Proving Temple's hypothesis for ¹A₁, ³A₁ and ³B₂ in two electrons on charges 1, 1/2, 1/2 and 1/2 (square, R = 3 bohr)

Two electrons move in the continuum around fixed point charges: X(1), X(2), X(3) and X(4) go round a square of side R, where R = 3. In atomic units Ĥ = h₁ + h₂ + 1/r₁₂, with h = −∇²/2 − 1/r_X(1) − (1/2)/r_X(2) − (1/2)/r_X(3) − (1/2)/r_X(4). Energies omit the Coulomb energy among the centres, 2·(1/4)/3 + 2·(1/2)/3 + (1/4)/4.243 + (1/2)/4.243 ≈ 0.677. The point group is C2v, with X(1) at (0, 0, 1.70), X(2) at (0, 2.12, −0.42), X(3) at (0, 0, −2.55) and X(4) at (0, −2.12, −0.42). In each of the sectors ¹A₁ (totally symmetric), ³A₁ and ³B₂ (transforming like y), the levels are E₀ ≤ E₁ ≤ …, with each multiplet counted once. How much repulsion must a bound on E₁ keep for Temple's inequality to bound E₀?

Bounds are rounded outwards (lower ones and ρ down, upper ones up). Gaps and widths come from the printed numbers, and the gaps are rounded up.

For a normalized ψ of K symmetrized correlated Gaussians, λ = ⟨Ĥ⟩ is an upper bound and r = (Ĥ − λ)ψ is the residual. If λ < ρ ≤ E₁, then (Ĥ − E₀)(Ĥ − ρ) ≥ 0, which gives Temple's E₀ ≥ λ − ‖r‖²/(ρ − λ). Even with half its kinetic energy, h is certified to stay above −1.57. So with T the electrons' kinetic energy and any s > 0, Ĥ + c ≥ (T + s)/2 for c = 3.14 + s/2. Dividing the product by Ĥ + c discounts the residual's short wavelengths, and gives the weighted bound E₀ ≥ λ − μ(ρ + c)/(ρ − λ) for a certified μ ≥ 2⟨r|(T + s)⁻¹|r⟩. Both norms are rounded up far enough to cover the rounding of λ.

The states of h below −0.148 are counted by the eigenvalues above 1 of its Birman–Schwinger kernel. Expanding that in 1540 Sturmians, with a bound on the rest, shows that eigenvalue number 30 is at most 0.962, so there are only 29: 12×a₁ + 7×b₂ + 7×b₁ + 3×a₂. Gaussian orbitals |i⟩ approximate those, and 5×a₁ + 3×b₂ + 2×b₁ + a₂ more, marked °, allow for correlation. Bounds on their residuals prove h ≥ Σ eᵢ|i⟩⟨i| − 0.148(1 − P), where P projects on all 40. These are the main ones used below, with their radius about the centre of charge, their mean inverse distance from each kind of centre (which shows where they sit) and their e:

orbital | √⟨r²⟩ | ⟨1/r_X(1)⟩ | ⟨1/r_X(2)⟩ | ⟨1/r_X(3)⟩ | e
1a₁ | 2.15 | 0.92 | 0.38 | 0.28 | −0.9769
2a₁ | 2.83 | 0.45 | 0.39 | 0.53 | −0.6894
1b₂ | 3.08 | 0.34 | 0.48 | 0.30 | −0.6077
3a₁ | 3.9 | 0.32 | 0.34 | 0.43 | −0.4239
4a₁ | 4.9 | 0.31 | 0.24 | 0.22 | −0.4014
2b₂ | 4.6 | 0.28 | 0.26 | 0.25 | −0.3504
5a₁ | 5.2 | 0.24 | 0.24 | 0.22 | −0.3146
6a₁ | 6.1 | 0.22 | 0.20 | 0.23 | −0.3045
3b₂ | 6.7 | 0.19 | 0.22 | 0.17 | −0.2863
7a₁ | 8.9 | 0.17 | 0.15 | 0.13 | −0.2194
8a₁ | 8.3 | 0.16 | 0.16 | 0.20 | −0.2168
4b₂ | 7.1 | 0.17 | 0.18 | 0.18 | −0.2080
5b₂ | 9.1 | 0.15 | 0.15 | 0.14 | −0.1938
6b₂ | 8.0 | 0.14 | 0.15 | 0.14 | −0.1889
17a₁° | 5.8 | 0.73 | 0.28 | 0.28 | −0.0416

Without repulsion a configuration has its bare energy, the sum of its e. A state with an electron outside P is only known to lie above −0.9769 − 0.148 = −1.1249, a ceiling on every bound from these orbitals. Bazley's projection restores part of the repulsion: by Cauchy–Schwarz, 1/r₁₂ is at least the operator that is (Q r₁₂ Q)⁻¹ on a set Q of configurations and 0 elsewhere, so that replacement lowers every level. A bound is set either by an eigenvalue of the matrix inside Q or by something left outside. Q starts from the lowest two configurations. Each later step adds the lowest one outside if that holds the bound down, and otherwise the one that gains most at that step. The first few give a certificate: with their bare energies D on a diagonal and a rounded matrix M ≥ Q r₁₂ Q, completing squares in D + M⁻¹ − x leaves as many negative ones as there are eigenvalues below x. That is done with the exact M⁻¹ and shown rounded, without terms under 0.0005, and rounding M and x can leave it a little below the table's row for the same configurations. The conclusions use each table's last row, and not these short certificates. Each table also shows how far below λ the two bounds on E₀ fall with that ρ, rounded up.

¹A₁ has 17·18/2 (a₁⊗a₁) + 10·11/2 (b₂⊗b₂) + 9·10/2 (b₁⊗b₁) + 4·5/2 (a₂⊗a₂) = 263 configurations. With K = 256 (89 s), λ = −1.5044636, ‖r‖² = 0.00444, s = 1, c = 3.64 and μ = 1.55×10⁻⁶.

added to Q | its bare energy | ρ set by | ρ | ρ − λ | Temple gap | weighted gap
nothing |  | 1a₁ 2a₁ | −1.667 | −0.1625364 | no bound | no bound
(1a₁)² | −0.9769 − 0.9769 = −1.9538 | Q's matrix | −1.525 | −0.0205364 | no bound | no bound
1a₁ 2a₁ | −0.9769 − 0.6894 = −1.6663 | 1a₁ 3a₁ | −1.401 | 0.1034636 | 0.0430 | 0.0000336
1a₁ 3a₁ | −0.9769 − 0.4239 = −1.4008 | (2a₁)² | −1.379 | 0.1254636 | 0.0354 | 0.0000280
(2a₁)² | −0.6894 − 0.6894 = −1.3788 | 1a₁ 4a₁ | −1.379 | 0.1254636 | 0.0354 | 0.0000280
1a₁ 4a₁ | −0.9769 − 0.4014 = −1.3783 | Q's matrix | −1.313 | 0.1914636 | 0.0232 | 0.0000189
1a₁ 17a₁° | −0.9769 − 0.0416 = −1.0185 | Q's matrix | −1.311 | 0.1934636 | 0.0230 | 0.0000187
all 263 |  | Q's matrix | −1.296 | 0.2084636 | 0.0213 | 0.0000175

In this order it takes two configurations to lift ρ above λ. For the first three, with x = −1.315:

rows of M | rows of M⁻¹, to four decimals | diagonal of D + M⁻¹ − x
2.34  −0.57  −0.19 | 0.4510  0.0866  0.0313 | −0.1878
−0.57  3.18  −0.59 | 0.0866  0.3392  0.0496 | −0.0121
−0.19  −0.59  4.37 | 0.0313  0.0496  0.2369 | 0.1511

The quadratic form is about −0.188(v₁ − 0.461v₂ − 0.167v₃)² + 0.156(v₃ + 0.409v₂)² + 0.0017v₂². Outside Q nothing is below (2a₁)² at −1.3788, so E₁ ≥ −1.3788.

³A₁ has 17·16/2 (a₁⊗a₁) + 10·9/2 (b₂⊗b₂) + 9·8/2 (b₁⊗b₁) + 4·3/2 (a₂⊗a₂) = 223 configurations. With K = 256 (77 s), λ = −1.3949047, ‖r‖² = 0.00492, s = 1, c = 3.64 and μ = 1.75×10⁻⁶.

added to Q | its bare energy | ρ set by | ρ | ρ − λ | Temple gap | weighted gap
nothing |  | 1a₁ 3a₁ | −1.401 | −0.0060953 | no bound | no bound
1a₁ 2a₁ | −0.9769 − 0.6894 = −1.6663 | 1a₁ 3a₁ | −1.401 | −0.0060953 | no bound | no bound
1a₁ 3a₁ | −0.9769 − 0.4239 = −1.4008 | 1a₁ 4a₁ | −1.379 | 0.0159047 | 0.310 | 0.0002488
1a₁ 4a₁ | −0.9769 − 0.4014 = −1.3783 | 1a₁ 5a₁ | −1.292 | 0.1029047 | 0.0479 | 0.0000400
1a₁ 5a₁ | −0.9769 − 0.3146 = −1.2915 | 1a₁ 6a₁ | −1.282 | 0.1129047 | 0.0436 | 0.0000366
1a₁ 6a₁ | −0.9769 − 0.3045 = −1.2814 | 1a₁ 7a₁ | −1.197 | 0.1979047 | 0.0249 | 0.0000217
1a₁ 7a₁ | −0.9769 − 0.2194 = −1.1963 | 1a₁ 8a₁ | −1.194 | 0.2009047 | 0.0245 | 0.0000214
all 223 |  | Q's matrix | −1.168 | 0.2269047 | 0.0217 | 0.0000191

In this order it takes two configurations to lift ρ above λ. For the first three, with x = −1.174:

rows of M | rows of M⁻¹, to four decimals | diagonal of D + M⁻¹ − x
3.91  −0.43  −0.35 | 0.2602  0.0250  0.0192 | −0.2321
−0.43  4.46  0.01 | 0.0250  0.2266  0.0014 | −0.0002
−0.35  0.01  4.72 | 0.0192  0.0014  0.2133 | 0.0090

The quadratic form is about −0.232(v₁ − 0.108v₂ − 0.083v₃)² + 0.0106(v₃ + 0.326v₂)² + 0.0014v₂². Outside Q nothing is below 1a₁ 5a₁ at −1.2915, so E₁ ≥ −1.2915.

³B₂ has 17·10 (a₁⊗b₂) + 9·4 (b₁⊗a₂) = 206 configurations. With K = 256 (85 s), λ = −1.3061784, ‖r‖² = 0.00394, s = 1, c = 3.64 and μ = 2.05×10⁻⁶.

added to Q | its bare energy | ρ set by | ρ | ρ − λ | Temple gap | weighted gap
nothing |  | 1a₁ 2b₂ | −1.328 | −0.0218216 | no bound | no bound
1a₁ 1b₂ | −0.9769 − 0.6077 = −1.5846 | Q's matrix | −1.323 | −0.0168216 | no bound | no bound
1a₁ 2b₂ | −0.9769 − 0.3504 = −1.3273 | 2a₁ 1b₂ | −1.298 | 0.0081784 | 0.482 | 0.0005871
2a₁ 1b₂ | −0.6894 − 0.6077 = −1.2971 | 1a₁ 3b₂ | −1.264 | 0.0421784 | 0.0935 | 0.0001155
1a₁ 3b₂ | −0.9769 − 0.2863 = −1.2632 | 1a₁ 4b₂ | −1.185 | 0.1211784 | 0.0326 | 0.0000416
1a₁ 4b₂ | −0.9769 − 0.2080 = −1.1849 | 1a₁ 5b₂ | −1.171 | 0.1351784 | 0.0292 | 0.0000375
1a₁ 5b₂ | −0.9769 − 0.1938 = −1.1707 | 1a₁ 6b₂ | −1.166 | 0.1401784 | 0.0282 | 0.0000362
all 206 |  | ceiling | −1.125 | 0.1811784 | 0.0218 | 0.0000285

In this order it takes two configurations to lift ρ above λ. For the first three, with x = −1.115:

rows of M | rows of M⁻¹, to four decimals | diagonal of D + M⁻¹ − x
3.82  −0.29  −0.20 | 0.2637  0.0165  0.0131 | −0.2059
−0.29  4.72  −0.11 | 0.0165  0.2130  0.0064 | 0.0007
−0.20  −0.11  4.17 | 0.0131  0.0064  0.2406 | 0.0585

The quadratic form is about −0.206(v₁ − 0.080v₂ − 0.064v₃)² + 0.0593(v₃ + 0.126v₂)² + 0.0011v₂². Outside Q nothing is below 1a₁ 3b₂ at −1.2632, so E₁ ≥ −1.2632.

Below, E₀ is enclosed by λ and the smallest gap. Separate Ritz calculations bound E₁ from above. The width of E₀'s enclosure is given relative to the ionization energy (the ion's ground energy, from a separate trial function, less this level's upper bound: −0.977 + 1.504 = 0.527 for ¹A₁, −0.977 + 1.394 = 0.417 for ³A₁, −0.977 + 1.306 = 0.329 for ³B₂).

sector | leading configurations of E₀ → E₁ (uncertified) | E₀ | width | E₁ | E₁ − E₀
¹A₁ | (1a₁)² (74%) → 1a₁ 2a₁ (55%) | [−1.5044811, −1.5044636] | 0.0033% | [−1.296, −1.284] | [0.208, 0.221]
³A₁ | 1a₁ 2a₁ (95%) → 1a₁ 3a₁ (42%) | [−1.3949238, −1.3949047] | 0.0046% | [−1.168, −1.165] | [0.226, 0.230]
³B₂ | 1a₁ 1b₂ (94%) → not identified | [−1.3062069, −1.3061784] | 0.0087% | [−1.125, −1.116] | [0.181, 0.191]

The second Ritz value of ψ's Gaussians, −1.160 in ³A₁ and −1.106 in ³B₂, is above E₁ and would be a false ρ. The lowest triplet is ³A₁, as the same methods give ³B₂ ≥ −1.3062069, ³B₁ ≥ −1.2065 and at least −1.1249 in every other sector.